Stretching zero-point energy of 2,5-dihydrothiophene

Consider the 6 bonds to hydrogen of 2,5-dihydrothiophene (SMILES C1=CCSC1), leaving out all other motion: 1, 2, 3 and 4 are C–H (1.104 Å, a = 1.99 Å⁻¹); 5 and 6 are C–H (1.095 Å, a = 1.92 Å⁻¹). With Δrᵢ a bond's extension and aᵢ its Morse parameter, let xᵢ = aᵢΔrᵢ ∈ ℝ, pᵢ = −i∂/∂xᵢ and yᵢ = 1 − exp(−xᵢ). Wilson's kinetic matrix and B3LYP/def2-SVP force constants, rounded and without couplings under 0.4%, give symmetric matrices g and f. In cm⁻¹, H = p·gp + y·fy, with

p·gp = 71.8(p₁² + p₂² + p₃² + p₄²) + 66.8(p₅² + p₆²) − 3.3(p₁p₂ + p₃p₄),
y·fy = 32600(y₁² + y₂² + y₃² + y₄²) + 38000(y₅² + y₆²) + 760(y₁y₂ + y₃y₄).

Bound its lowest eigenvalue E. All claims are about this model, not about experiment.

Bounds, including any figure marked "at least", are rounded outwards (lower ones down, upper ones up); within lower bounds, ε and d·η/2 are rounded up, and the bonds' energies down. The percentages below come from the printed numbers.

Uncoupled, each bond would be a Morse oscillator with energy √(gᵢᵢfᵢᵢ) − gᵢᵢ/4, in all 4·1511.97810 + 2·1576.53570 = 9200.98380. Since |2gᵢⱼpᵢpⱼ| ≤ ε(gᵢᵢpᵢ² + gⱼⱼpⱼ²) for ε = |gᵢⱼ|/√(gᵢᵢgⱼⱼ), and likewise for f, paying for the cross terms leaves the shares (0.977, 0.977, 0.977, 0.977, 1, 1) of the gᵢᵢ and (0.988, 0.988, 0.988, 0.988, 1, 1) of the fᵢᵢ. So E ≥ 4·1485.59 + 2·1576.53 = 9095.42, and with one quantum in bond 1 the next level is at least 11961.38.

Completing a square with any vector field F(x) gives p·gp ≥ div F − F·g⁻¹F. Take F = N(y − η) for a matrix N with diagonal d, so that div F = Σdᵢ(1 − yᵢ), and put η = f⁻¹d/2. What remains is a quadratic form, and

E ≥ tr N − d·η/2 whenever f − Nᵀg⁻¹N ⪰ 0.

For N = diag(1521, 1521, 1521, 1521, 1593.2, 1593.2) that matrix has the pivots 362, 3.02, 362, 3.02, 1.70, 1.70, and E ≥ 9270.4 − 103.55. The choice N = √(gf) makes the matrix vanish. Its trace is half the sum of the harmonic frequencies 3042.1, 3042.1, 3076.7, 3076.7, 3186.5, 3186.5, which before their rounding is at least 9305.2659. It has d = (1529.70, 1529.70, 1529.70, 1529.70, 1593.24, 1593.24) and η = (0.0232, 0.0232, 0.0232, 0.0232, 0.0210, 0.0210), whose unrounded values give d·η/2 ≤ 104.3515.

From above, take the product of exp(−bᵢ(1 − mᵢ)xᵢ + bᵢyᵢ), with b = (21.31, 21.31, 21.31, 21.31, 23.85, 23.85) and means ⟨y⟩ = m = (0.0232, 0.0232, 0.0232, 0.0232, 0.021, 0.021). Its energy is 4548.845 (kinetic) + 4548.446 (variances) + 104.521 (m·fm). Ritz's method multiplies it by polynomials in y. Each distance below is to the best opposite bound, 9200.921782 or 9200.921784, relative to the anharmonic correction 104.3515.

method | bound | distance | time
N diagonal | ≥ 9166.85 | 33% | 20 ms
N on bonds that meet (10 entries) | ≥ 9200.9144 | 0.0071% | 20 ms
N full (36 entries) | ≥ 9200.9144 | 0.0071% | 5 ms
degree 0 (1 function) | ≤ 9201.82 | 0.86% | 30 ms
degree 2 (28 functions) | ≤ 9200.936 | 0.014% | 30 ms
degree 4 (210 functions) | ≤ 9200.921799 | 1.6×10⁻⁵% | 60 ms
degree 6 (924 functions) | ≤ 9200.921784 | 1.9×10⁻⁶% | 60 ms

Temple's inequality, with the variance 0.001362 at degree 6 and the next level's bound 11961.38, gives E ≥ 9200.921782. That beats the full N. So 9200.921782 ≤ E ≤ 9200.921784 for 2,5-dihydrothiophene, and the uncoupled value is too high by at least 0.062.

Forcing some entries of N to zero, and maximizing its trace again, shows what the 5 kinds of pair with the largest |NᵢⱼNⱼᵢ| are worth; the loss is the fall in the lower bound. Couplings are relative to the geometric mean of the diagonal, and the correlation of the y's is the Ritz state's.

pairs | bonds | in g | in f | correlation | loss
(1,2) (3,4) | C–H, C–H | −0.023 | 0.012 | −0.017 | 34
(1,3) (2,4) | C–H, C–H | 0 | 0 | −2×10⁻¹¹ | <0.3
(1,4) (2,3) | C–H, C–H | 0 | 0 | −2×10⁻¹¹ | <0.3
(1,5) (2,5) (3,6) (4,6) | C–H, C–H | 0 | 0 | 0.000 | <0.3
(1,6) (2,6) (3,5) (4,5) | C–H, C–H | 0 | 0 | 0.000 | <0.3

For other masses, recalculate the full N, and the Ritz value at degree 6 with b and m adapted to the new g. A deuteron on bond 1 makes g₁₁ = 38.71 and 8802.3748 ≤ E ≤ 8802.3825. A deuteron on bond 5 makes g₅₅ = 35.99 and 8784.8342 ≤ E ≤ 8784.8415. In this model deuterium therefore prefers bond 5 (C–H), by at least 17 cm⁻¹.

Gaps and ratios use the printed bounds unless stated. Intermediate decimals and uncertified values are each rounded from full precision. The final lower bound is from Temple's inequality.